An acceptor in a spherical valence band without spin–orbit coupling under uniaxial strain

The Luttinger parameters are γ₁ = 1 and γ₂ = γ₃ = −0.1. With spin-1 matrices J, in effective atomic units, H = 0.3p² + 0.3(p·J)² − 0.05J_z² − 1/r. Enclose E, the lowest level with F_z = L_z + J_z = 1 and even parity, in the 3D continuum.

Bounds are rounded outwards (lower ones down, upper ones up). Gaps and percentages come from the printed numbers.

The bands' inverse masses are 1.2 and 0.6. At p = 0 the states J_z = 1, 0, −1 have energies −0.05, 0 and −0.05, so the lowest edge is E₀ = −0.05. The kinetic energy is ½p·Gp for a 9×9 matrix G, whose symmetric choice has eigenvalues 0, 0.9 (×5) and 1.5 (×3). The momenta commute, so 0.3iε_abc J_c can be added to G_ab for free, which makes them 0.6 (×6) and 1.8 (×3).

The kinetic energy is at least 0.3p², and the sector's lowest Coulomb level has n = 1, so E ≥ −1/(2·0.6·1²) − 0.05 ≥ −0.8834. From above, the trial function e^(−λr) with nℓ, m, spin = 1s, 0, 1 has ⟨H⟩ = 0.5λ² − λ − 0.05, and λ = 1 gives E ≤ −0.55.

To prove E ≥ ε, show that H − ε has no negative eigenvalue. For a share t of the kinetic energy, write H − ε = [t(p² + λ²)/2 − 1/r] + W. The bracket is diagonal in the Sturmians, which are Coulomb functions with the common exponent λ and ⟨1/r⟩ = 1. Its entries are tλn − 1, with n = radial nodes + ℓ + 1, so only the first few are negative. W is a sum of squares ‖Xψ‖². Projecting each Xψ on a few Sturmians can only lower it, and leaves a finite matrix (Bazley–Fox).

Take t = 0.59, λ = 1.4 and ε = −0.6283, so that W = ½p·(G − 0.59)p + diag(0.0001, 0.0501, 0.0001). Drop the last term, which is positive. Let c₁ to c₁₀ be ψ's coefficients on (nℓ, m, spin) = (1s, 0, 1), (2s, 0, 1), (3s, 0, 1), (3d, 2, −1), (3d, 1, 0), (3d, 0, 1), (4s, 0, 1), (4d, 2, −1), (4d, 1, 0), (4d, 0, 1). The bracket is nonnegative on all others, and on these it gives
  −0.174c₁² + 0.652c₂² + 1.478c₃² + 1.478c₄² + 1.478c₅² + 1.478c₆² + 2.304c₇² + 2.304c₈² + 2.304c₉² + 2.304c₁₀².
Projected on n ≤ 3, the term in p·(G − t)p adds
  0.2583(c₁ + (√2/3)c₂ − (√3/3)c₃ − (40/41)c₄ + (20√2/41)c₅ − (20√6/123)c₆ − (1/3)c₇ − (20√6/123)c₈ + (20√3/123)c₉ − (20/123)c₁₀)²
  + 0.2870(c₂ − (√2/2)c₇ − (20√3/41)c₈ + (10√6/41)c₉ − (10√2/41)c₁₀)²
  + 0.2665(c₄ + 0.6522c₅ − 1.148c₆ + (√6/6)c₈ + 0.2663c₉ − 0.4689c₁₀)²
  + 0.02409(c₅ − (20√3/41)c₆ + (√6/6)c₉ − (10√2/41)c₁₀)²
  + 0.01864(c₆ + (√6/6)c₁₀)²
  + 0.2221(c₈ + 0.6522c₉ − 1.148c₁₀)²
  + 0.02007(c₉ − (20√3/41)c₁₀)²
  + 0.01554(c₁₀)².
The sum has the diagonal 0.0843, 0.996, 1.56, 1.99, 1.74, 1.91, 2.48, 2.82, 2.56, 2.73. Eliminating c₁₀ down to c₁ gives the pivots 2.73, 2.53, 2.80, 2.45, 1.89, 1.69, 1.95, 1.54, 0.918, 0.0091. With no negative pivots, E ≥ −0.6283.

Now every square is projected on n ≤ N + 1 and ℓ ≤ max ℓ + 1. The upper bound is Rayleigh–Ritz's on n ≤ N, with its own λ, and both are checked in interval arithmetic.
N | max ℓ | functions | λ | t | lower | upper | gap/binding | seconds, given λ
1 | 0 | 1 | 1.4 | 0.59 | −0.636 | −0.550 | 0.16 | 0.1
2 | 1 | 2 | 1.4 | 0.58 | −0.619 | −0.550 | 0.13 | 0.09
3 | 2 | 6 | 1.4 | 0.56 | −0.6087 | −0.5959 | 0.023 | 0.08
5 | 4 | 17 | 1.4 | 0.56 | −0.6024 | −0.59843 | 0.0072 | 0.1
7 | 5 | 31 | 1.4 | 0.56 | −0.6005 | −0.59883 | 0.0030 | 0.1
10 | 6 | 64 | 1.4 | 0.56 | −0.59960 | −0.598937 | 0.0012 | 0.1
14 | 7 | 104 | 1.4 | 0.56 | −0.59923 | −0.598962 | 4.9e-4 | 0.1
20 | 8 | 200 | 1.4 | 0.56 | −0.59907 | −0.598967 | 1.9e-4 | 0.2
28 | 10 | 358 | 1.4 | 0.56 | −0.599008 | −0.598968 | 7.3e-5 | 0.5
40 | 13 | 634 | 1.4 | 0.56 | −0.598983 | −0.598968 | 2.7e-5 | 2
The binding energy obeys 0.548968 ≤ E₀ − E ≤ 0.548983, and relative gaps use its lower end. The earlier lower bounds fall short of the best upper one by 52% (heaviest mass) and 5.3% (the worked projection).

Keeping only the lowest angular momenta, at N = 20 and the same λ, with t searched afresh:
max ℓ | its weight in ψ at N = 40 (uncertified) | lower | upper
0 | 0.9513 | −0.6017 | −0.549
2 | 0.0486 | −0.599069 | −0.598966
4 | 1.1e-6 | −0.599069 | −0.598967
6 | 2.5e-11 | −0.599069 | −0.598967

The best Ritz function's moments (uncertified), with the first trial's in brackets, are ⟨1/r⟩ ≈ 1.10 (1.00), ⟨r⟩ ≈ 1.38 (1.50), ⟨p²⟩ ≈ 1.34 (1.00), ⟨J_z⟩ ≈ 0.926 (1.00) and ⟨J_z²⟩ ≈ 0.986 (1.00).

Other levels, bounded the same way:
sector | level | lower | upper | level − E ≥ | ≤
F_z = 0, even | 1 | −0.55133 | −0.55128 | 0.04763 | 0.04771
F_z = 1, odd | 1 | −0.18349 | −0.18348 | 0.41547 | 0.41551
F_z = 0, odd | 1 | −0.24752 | −0.24751 | 0.35144 | 0.35148

The sector's lowest level of H + gJ_z² is concave in g, and its slope is the mean ⟨J_z²⟩. So the chords between lower bounds at ±g and E ≤ −0.598968 enclose that mean.
g | lower at g | lower at −g | mean ≥ | ≤
0.01 | −0.589120 | −0.608849 | 0.9848 | 0.9881
0.002 | −0.597010 | −0.600956 | 0.979 | 0.994
0.0002 | −0.598786 | −0.599180 | 0.91 | 1.06